Bounds on the inversion barrier of H₃Se⁺

H₃Se⁺ has three equal bonds from Se, spaced evenly about the z axis at the polar angle ∠HSez, one of them in the yz plane. The geometries, and the symmetries whose lowest states are wanted, are (each labelled in its own group):
∠HSez | Se–H | state | configuration
57° | 1.49 Å | ¹A′ in Cs | 7a₁² 5e⁴ 8a₁²
80° | 1.47 Å | ¹A′ in Cs | 7a₁² 5e⁴ 8a₁²
90° | 1.46 Å | ¹A₁ in C₂v | 8a₁² 9a₁² 4b₁² 4b₂²

At each geometry Ĥ is the Coulomb Hamiltonian of 8 electrons (28 more are frozen) in 7 orbitals: the highest occupied orbitals of restricted Hartree–Fock in cc-pVTZ, and the virtual combinations that complete the STO-3G space by largest overlap. Its rounded integrals define a finite-basis problem, not the continuum one. Bound the energy differences, in mEh, from k Lanczos steps on each Hartree–Fock (HF) determinant. Bounds are rounded outwards. Widths are taken from the printed bounds; other table entries, intermediate steps and diagnostics use unrounded values.

As exceptions, Ritz differences, bounds on differences and percentages based on them come from bounds that are already rounded. The percentage after “at least” is rounded down.

Count each spectrum from its own HF energy (−2401.328 Eh at 57°), so that the first Lanczos element is a₁ = 0. Later diagonal elements are a_k, and off-diagonal ones b_k. β is the second level rounded down, proved by an untimed Cholesky factorization of the whole matrix with its lowest state lifted. Percentages are the largest uncertified weights of excitations.
∠HSez | HF energy | states | second level | β | largest part of b₁² | b₁ | a₂ | b₂
57° | 0 | 260 | 84% 8a₁ → 6e | 410 | 33% 5e² → 6e² | 248.41 | 1311.46 | 484.12
80° | 44.06738 | 260 | 90% 8a₁ → 9a₁ | 306 | 32% 5e² → 6e² | 239.60 | 1381.89 | 464.04
90° | 59.04823 | 152 | 81% 9a₁ → 10a₁ | 535 | 12% 4b₁² → 5b₁² | 235.38 | 1420.07 | 457.96

The lowest Ritz value U is an upper bound, and Temple's U − σ²/(β − U) a lower one. Lehmann's, the best from the same moments, is the lowest level after adding the diagonal element that makes β an eigenvalue. Take k = 2. At 57°, U = 1311.46/2 − √(1311.46²/4 + 248.41²) ≈ −45.48, with the residual σ = 484.12×45.48/√(248.41² + 45.48²) = 87.19, so Temple gives −45.48 − 87.19²/455.48 ≈ −62.2. Lehmann's extra element is 410 + 484.12²/(1311.46 − 410 + 248.41²/410) = 632.8, which gives −59.8. At 90°, U = 1420.07/2 − √(1420.07²/4 + 235.38²) ≈ −38.00, with the residual σ = 457.96×38.00/√(235.38² + 38.00²) = 72.99, so Temple gives −38.00 − 72.99²/573.00 ≈ −47.3. Lehmann's extra element is 535 + 457.96²/(1420.07 − 535 + 235.38²/535) = 747.1, which gives −46.2.

To enclose the difference between 90° and 57° (uncertified, 68.03), start from that of the HF energies, add a bound on the first one's correlation energy, and subtract the opposite bound on the second's. The correlation energies shown use Lehmann's bound:
k | ms | correlation, 57° | correlation, 90° | Ritz difference (no bound) | Temple | Lehmann | width/difference
1 | 0.5 | [−150.6, 0] | [−103.6, 0] | 59.0 | [−44.6, 209.7] | [−44.6, 209.7] | 3.7
2 | 0.8 | [−59.8, −45.4] | [−46.2, −37.9] | 66.5 | [57.1, 83.4] | [58.2, 81.0] | 0.34
3 | 1 | [−51.0, −49.1] | [−41.31, −40.41] | 67.74 | [66.66, 70.04] | [66.83, 69.64] | 0.041
4 | 1 | [−49.99, −49.62] | [−40.89, −40.68] | 67.99 | [67.68, 68.49] | [67.77, 68.36] | 0.0087
6 | 2 | [−49.795, −49.768] | [−40.803, −40.791] | 68.03 | [68.005, 68.071] | [68.013, 68.053] | 0.00059

Against the uncertified −49.781 and −40.797, the printed upper bounds at k = 4 are off by 0.161 and 0.117, which cancel to 0.044 in their difference. In the enclosure they add, along with Lehmann's 0.209 and 0.093, to 0.58 before its own rounding. The first row to prove that 90° lies above 57° is k = 2. Correlation within this space raises the difference by at least 15%.

∠HSez | largest weights (uncertified) | correlation, k = 6 | above 57° | kJ/mol | CCSD(T), kJ/mol
57° | 96% RHF and 1.6% 5e² → 6e² | [−49.795, −49.768] | 0 | 0 | 0
80° | 97% RHF | [−43.727, −43.671] | [50.108, 50.192] | [131.55, 131.78] | 121.4
90° | 97% RHF | [−40.803, −40.791] | [68.013, 68.053] | [178.56, 178.68] | 158.7

No other symmetry of the same spin in this space falls below these bounds. So in this model any path from 57° through the 90° geometry climbs at least 178.56 kJ/mol; other paths are not bounded. The last column, uncertified, correlates the valence electrons in all of cc-pVTZ. It puts 90° 11% below the middle of its interval, an effect of the small space that the bounds do not cover.